One electron on the bare nuclei of C₃H₃NO₂ (SMILES COC(=O)C#N)

The 9 nuclei of C₃H₃NO₂ are fixed by this idealized Z-matrix, in bohr and degrees:
C1
O2 C1 2.7
C3 O2 2.6 C1 114
O4 C3 2.3 O2 126 C1 0
C5 C3 2.75 O2 113 C1 180
N6 C5 2.2 C3 180
H7 C1 2.05 O2 111 C3 60
H8 C1 2.05 O2 108 C3 180
H9 C1 2.05 O2 111 C3 −60
One nonrelativistic electron in ℝ³ has H = −½Δ − Σ Zᵢ/rᵢ in atomic units. We enclose the deepest levels of this ion, C₃H₃NO₂⁴³⁺.

Bounds are rounded outwards (lower ones down, upper ones up). Percentages come from the printed numbers.

Near a nucleus Z, the other 8 attract by Φ + U₁ + U₂ + …, where the multipole Uₗ has the angular mean square (Mₗrˡ)²/(2l+1), so M₁ is the field. Its 1s level should be near e = −Z²/2 − Φ. Distances are shown rounded, but all sums use them unrounded.
C1: Φ = 8/2.7 + 6/4.45 + 8/5.09 + 6/6.91 + 7/9.003 + 3×1/2.05 ≈ 8.995, so e ≈ −26.995. The fields, 1.1 from O2, 0.31 from O4, 0.30 from C3, 0.24 from H7 and 4 more, combine to M₁ = 1.55; M₂ = 0.371 and M₃ = 0.246.
O2: Φ = 6/2.7 + 6/2.6 + 8/4.37 + 6/4.46 + 7/6.43 + 2×1/3.93 + 1/3.86 ≈ 9.563, so e ≈ −41.563. The fields, 0.89 from C3, 0.82 from C1, 0.42 from O4, 0.30 from C5 and 4 more, combine to M₁ = 1.46; M₂ = 0.522 and M₃ = 0.215.
C3: Φ = 6/4.45 + 8/2.6 + 8/2.3 + 6/2.75 + 7/4.95 + 2×1/4.99 + 1/6.16 ≈ 12.064, so e ≈ −30.064. The fields, 1.5 from O4, 1.2 from O2, 0.79 from C5, 0.30 from C1 and 4 more, combine to M₁ = 0.506; M₂ = 0.813 and M₃ = 0.458.
O4: Φ = 6/5.09 + 8/4.37 + 6/2.3 + 6/4.40 + 7/6.44 + 2×1/5.05 + 1/7.10 ≈ 8.606, so e ≈ −40.606. The fields, 1.1 from C3, 0.42 from O2, 0.31 from C5, 0.23 from C1 and 4 more, combine to M₁ = 2.05; M₂ = 0.600 and M₃ = 0.223.
C5: Φ = 6/6.91 + 8/4.46 + 6/2.75 + 8/4.40 + 7/2.2 + 2×1/7.55 + 1/8.32 ≈ 10.227, so e ≈ −28.227. The fields, 1.4 from N6, 0.79 from C3, 0.41 from O4, 0.40 from O2 and 4 more, combine to M₁ = 0.236; M₂ = 1.08 and M₃ = 0.178.
N6: Φ = 6/9.003 + 8/6.43 + 6/4.95 + 8/6.44 + 6/2.2 + 2×1/9.68 + 1/10.3 ≈ 7.396, so e ≈ −31.896. The fields, 1.2 from C5, 0.24 from C3, 0.19 from O2, 0.19 from O4 and 4 more, combine to M₁ = 1.95; M₂ = 0.673 and M₃ = 0.273.

Cutting space into disjoint balls and their exterior, with Neumann conditions, lowers every level. For a nucleus alone in a ball of radius d, the slopes of hydrogen's regular s and p solutions at Zd give floors, in units of Z²: O (d = 0.7) has its first two levels above −0.503×64 and −0.181×64; N (d = 0.8) has its first two levels above −0.503×49 and −0.181×49; C (d = 0.8) has its first two levels above −0.509×36 and −0.193×36; H (d = 0.6) has no level under −2.557. In C3's ball the others attract by at most Σ Z/(distance − 0.8) ≈ 6/3.65 + 8/1.8 + 8/1.5 + 6/1.95 + 7/4.15 + 2×1/4.19 + 1/5.36, which rounds up to 16.9. The exterior's potential is harmonic, so it is lowest on some ball's surface. For each ball, here are that attraction, the floors under its first two levels, and the floor under the potential on its surface.
ball | others | first | second | surface
C1 | 12.0 | −30.4 | −19.0 | −19.5
O2 | 12.1 | −44.3 | −23.7 | −23.6
C3 | 16.9 | −35.3 | −23.9 | −24.4
O4 | 10.8 | −43.0 | −22.4 | −22.3
C5 | 13.9 | −32.3 | −20.9 | −21.4
N6 | 9.7 | −34.4 | −18.6 | −18.5
H7 (the worst H) | 12.1 | −14.7 | – | −13.8
So at most 6 levels lie under ρ = −24.4, set by C3's surface, and the ground energy is at least −44.3, against −968 for the united atom.

With that count, Temple's lower bound lies about σ²/(−24.4 − e) under the energy of a trial function with variance σ². A plain 1s has σ² ≈ M₁²/Z² + 9M₂²/2Z⁴ + 45M₃²/Z⁶. The factor 1 + Σ Uₗ(1/(lZ²) + r/((l+1)Z)), over l ≤ L, cancels those multipoles and gains about 9M₁²/4Z⁴ + 15M₂²/2Z⁶ + 525M₃²/8Z⁸.
C1: σ² ≈ 1.55²/36 + 0.371²/288 + 0.246²/1037 ≈ 0.067, and with every remainder bounded it is at most 0.068, costing 0.068/2.60 = 0.026. Polarizing gains 0.0042 + 2.2×10⁻⁵ + 2.4×10⁻⁶, and leaves σ² ≤ 0.0011, 0.00027, 0.00019 for L = 1, 2, 3.
O2: σ² ≈ 1.46²/64 + 0.522²/910 + 0.215²/5825 ≈ 0.034, and with every remainder bounded it is at most 0.034, costing 0.034/17.2 = 0.0020. Polarizing gains 0.0012 + 7.8×10⁻⁶ + 1.8×10⁻⁷, and leaves σ² ≤ 0.00034, 2.2×10⁻⁵, 1.1×10⁻⁵ for L = 1, 2, 3.
C3: σ² ≈ 0.506²/36 + 0.813²/288 + 0.458²/1037 ≈ 0.0096, and with every remainder bounded it is at most 0.0099, costing 0.0099/5.66 = 0.0017. Polarizing gains 0.00044 + 0.00011 + 8.2×10⁻⁶, and leaves σ² ≤ 0.0027, 0.00029, 3.4×10⁻⁵ for L = 1, 2, 3.
O4: σ² ≈ 2.05²/64 + 0.600²/910 + 0.223²/5825 ≈ 0.066, and with every remainder bounded it is at most 0.066, costing 0.066/16.2 = 0.0041. Polarizing gains 0.0023 + 1.0×10⁻⁵ + 1.9×10⁻⁷, and leaves σ² ≤ 0.00061, 5.6×10⁻⁵, 4.3×10⁻⁵ for L = 1, 2, 3.
C5: σ² ≈ 0.236²/36 + 1.08²/288 + 0.178²/1037 ≈ 0.0056, and with every remainder bounded it is at most 0.0059, costing 0.0059/3.83 = 0.0015. Polarizing gains 9.7×10⁻⁵ + 0.00019 + 1.2×10⁻⁶, and leaves σ² ≤ 0.0043, 7.6×10⁻⁵, 4.6×10⁻⁵ for L = 1, 2, 3.
N6: σ² ≈ 1.95²/49 + 0.673²/534 + 0.273²/2614 ≈ 0.078, and with every remainder bounded it is at most 0.079, costing 0.079/7.50 = 0.011. Polarizing gains 0.0036 + 2.9×10⁻⁵ + 8.5×10⁻⁷, and leaves σ² ≤ 0.0014, 0.00017, 0.00012 for L = 1, 2, 3.

Lehmann's method treats the 6 functions together: if (H−λ)(H−ρ) is negative on the span of m of them, m levels lie between λ and ρ. Terms between sites are bounded by Cauchy–Schwarz. This and Ritz's upper bounds take 0.8 s of interval arithmetic. The table has each level's enclosure without polarization, its widths before rounding as L grows, and the best enclosure.
level | near | L=0 | widths at L=1, 2, 3 | best | width/Φ
1 | O2 | [−41.5647, −41.5626] | 2×10⁻⁵, 1×10⁻⁶, 6×10⁻⁷ | [−41.5638363, −41.5638357] | 6×10⁻⁶%
2 | O4 | [−40.6102, −40.6060] | 4×10⁻⁵, 3×10⁻⁶, 2×10⁻⁶ | [−40.608397, −40.608393] | 5×10⁻⁵%
3 | N6 | [−31.907, −31.896] | 0.0002, 2×10⁻⁵, 1×10⁻⁵ | [−31.89974, −31.89972] | 0.0003%
4 | C3 | [−30.0654, −30.0636] | 0.0005, 5×10⁻⁵, 8×10⁻⁶ | [−30.064204, −30.064195] | 7×10⁻⁵%
5 | C5 | [−28.2290, −28.2274] | 0.001, 2×10⁻⁵, 2×10⁻⁵ | [−28.22776, −28.22774] | 0.0002%
6 | C1 | [−27.021, −26.994] | 0.0004, 0.0001, 7×10⁻⁵ | [−26.99903, −26.99896] | 0.0008%

The O levels spread over at least 0.955, from O2 up to O4. The C levels spread over at least 3.06, from C3 up to C1. To more digits C1's e is in [−26.9947420, −26.9947419], so level 6 lies between 0.00421 and 0.00429 below it. The balls' −44.3 was 6.6% too low.